The equation of state of the depleted Kondo model on the triangular necklace

Spin-½ electrons move on an infinite one-dimensional lattice with sites A, B and C in each cell. Each site i of kind A also has a localized spin ½, labelled i′. Each cell's bonds, with the far end's cell offset in brackets, are of three types:
  α (in triangles): A–B, A–C, with t = 1
  β (in triangles): B–C, with t = 1
  γ (backbone): A–A(1), with t = 0.5
Coordination numbers are 4 for A, and 2 for B and C.

  H = −Σ_bonds t T_ij + Σ_sites J_K S_i·S_i′,

with T_ij = Σ_σ (c†_iσ c_jσ + h.c.), n_i = n_i↑ + n_i↓ and S_i the spin at i. Here J_K = 0.5 on A; J_K = 0 on B and C. Let e(n) be the ground-state energy per site at n electrons per site. What do bounds on it prove about the chemical potential, the charge gap at n = 5/3 and phase separation?

Bounds are rounded outwards (lower ones down, upper ones up), the lines' intercepts down and trial values Φ up; a tiny safety margin can shift even round values. Percentages come from the printed numbers.

Lower bounds come from Anderson's argument. In a symmetry-averaged state equivalent terms have equal means, so one cell of H − μ Σ n_i has the same mean as any cluster operator h with the same total coefficient for each type of term. That mean is at least the lowest level of h over all particle numbers, or the sum of these if several clusters share h. The equivalent sites are B ~ C. The coefficients are optimized on the sites A0 B0 C0 (I) and A0 B0 A1 (II), and then on A0 A1 B1 C1 A2, there with T_ij and S_i·S_j allowed on further pairs, in 0.4 s a point. Sites are named by position, so B1 is site B of cell 1. Upper bounds are from matrix-product states of bond dimension up to 56. The gap between the two is given relative to the energy that the upper bound gains over uncorrelated sites, filled at random so as to minimize just the on-site terms.

At n = 5/3, with sites numbered from 1 as listed, the coefficients on three sites, at μ = 1.57, round to
  h on I = −1.52(T_12 + T_13)/2 − T_23 − 0.58 n_1 − 2(n_2 + n_3)/2.
  h on II = −0.48 T_12 − 0.5 T_13 + 0.26 S_1·S_1′ + 0.24 S_3·S_3′ − 0.59 n_1 − 0.4 n_3 − 1.14 n_2.
With 0, 1, 2, … electrons the lowest levels are about 0.00, −2.58, −5.156, −5.158, −5.160, −5.160, −5.160 on I; 0.00, −1.56, −2.98, −3.82, −4.484, −4.485, −4.26 on II. The proved minima give e ≥ [−5.1601 − 4.4849 + 1.57 × 5]/3 ≥ −0.599. A separate certificate, not shown, has less rounded coefficients, and its own minima over all particle numbers give −0.598.

The table's other lower bounds, including all those on 5 sites, come from separate certificates that are not shown. Unless stated otherwise, what follows uses the better lower bound in each row. Each certificate holds at every density, as a line of slope μ below e(n).
n | lower bound, 3 sites | lower bound, 5 sites | upper bound | uncorrelated sites | gap | the better bound's line
1/6 | −0.427 | −0.423 | −0.402 | −0.063 | 6.2% | −0.031 − 2.356n
1/3 | −0.835 | −0.810 | −0.759 | −0.125 | 8.0% | −0.053 − 2.272n
2/3 | −1.558 | −1.364 | −1.360 | −0.125 | 0.32% | −0.698 − n
1 | −1.306 | −1.207 | −1.167 | −0.125 | 3.8% | −2.195 + 0.988n
4/3 | −0.975 | −0.874 | −0.834 | −0.125 | 5.6% | −2.208 + n
5/3 | −0.598 | −0.540 | −0.501 | −0.125 | 10% | −2.207 + n
11/6 | −0.325 | −0.310 | −0.288 | −0.063 | 9.8% | −3.28 + 1.62n
Exactly, e(0) = 0 and e(2) = 0.

Since e is convex, its slopes on either side of n lie between those of any chords to a lower and a higher density. The best chords give:
  n = 1/6: μ ≥ (−0.423 − 0)/(1/6) ≥ −2.54 and μ ≤ (−0.759 + 0.423)/(1/6) ≤ −2.01
  n = 1/3: μ ≥ (−0.810 − 0)/(1/3) ≥ −2.43 and μ ≤ (−1.360 + 0.810)/(1/3) ≤ −1.65
  n = 2/3: μ ≥ (−1.364 + 0.759)/(1/3) ≥ −1.82 and μ ≤ (−1.167 + 1.364)/(1/3) ≤ 0.60
  n = 1: μ ≥ (−1.207 + 1.360)/(1/3) ≥ 0.45 and μ ≤ (−0.501 + 1.207)/(2/3) ≤ 1.06
  n = 4/3: μ ≥ (−0.874 + 1.167)/(1/3) ≥ 0.87 and μ ≤ (−0.501 + 0.874)/(1/3) ≤ 1.12
  n = 5/3: μ ≥ (−0.540 + 1.167)/(2/3) ≥ 0.94 and μ ≤ (−0.288 + 0.540)/(1/6) ≤ 1.52
  n = 11/6: μ ≥ (−0.310 + 0.501)/(1/6) ≥ 1.14 and μ ≤ (0 + 0.310)/(1/6) ≤ 1.86
The charge gap at n = 5/3, the jump of the slope, is at most 1.52 − 0.94 = 0.58. Chords cannot show that it is positive.

If two densities coexist, e is linear between them. That rules out these pairs, and any that enclose them:
  1/6 and 2/3: mixed with weights 2/3 and 1/3, they have energy at least −0.737, but e(1/3) ≤ −0.759;
  1/3 and 1: mixed with weights 1/2 and 1/2, they have energy at least −1.009, but e(2/3) ≤ −1.360;
  2/3 and 4/3: mixed with weights 1/2 and 1/2, they have energy at least −1.119, but e(1) ≤ −1.167;
  4/3 and 11/6: mixed with weights 1/3 and 2/3, they have energy at least −0.498, but e(5/3) ≤ −0.501;
  5/3 and 2: mixed with weights 1/2 and 1/2, they have energy at least −0.270, but e(11/6) ≤ −0.288.

At a given μ the density minimizes e − μn. A line a + sn and a trial value Φ of e − μn then require a + (s − μ)n ≤ Φ.
  At μ = −1.6 the state with n = 2/3 reaches −0.293, so n ≥ (−0.293 + 0.053)/(−2.272 + 1.6) ≥ 0.35 and n ≤ (−0.293 + 0.698)/(−1 + 1.6) ≤ 0.68.
  At μ = −0.8 the state with n = 2/3 reaches −0.826, so n ≥ (−0.826 + 0.698)/(−1 + 0.8) ≥ 0.64 and n ≤ (−0.826 + 2.195)/(0.988 + 0.8) ≤ 0.77.
  At μ = 0 the state with n = 2/3 reaches −1.360, so n ≥ (−1.360 + 0.698)/(−1) ≥ 0.66 and n ≤ (−1.360 + 2.195)/0.988 ≤ 0.85.
  At μ = 0.8 the state with n = 1 reaches −1.967, so n ≥ (−1.967 + 0.698)/(−1 − 0.8) ≥ 0.70 and n ≤ (−1.967 + 2.207)/(1 − 0.8) ≤ 1.20.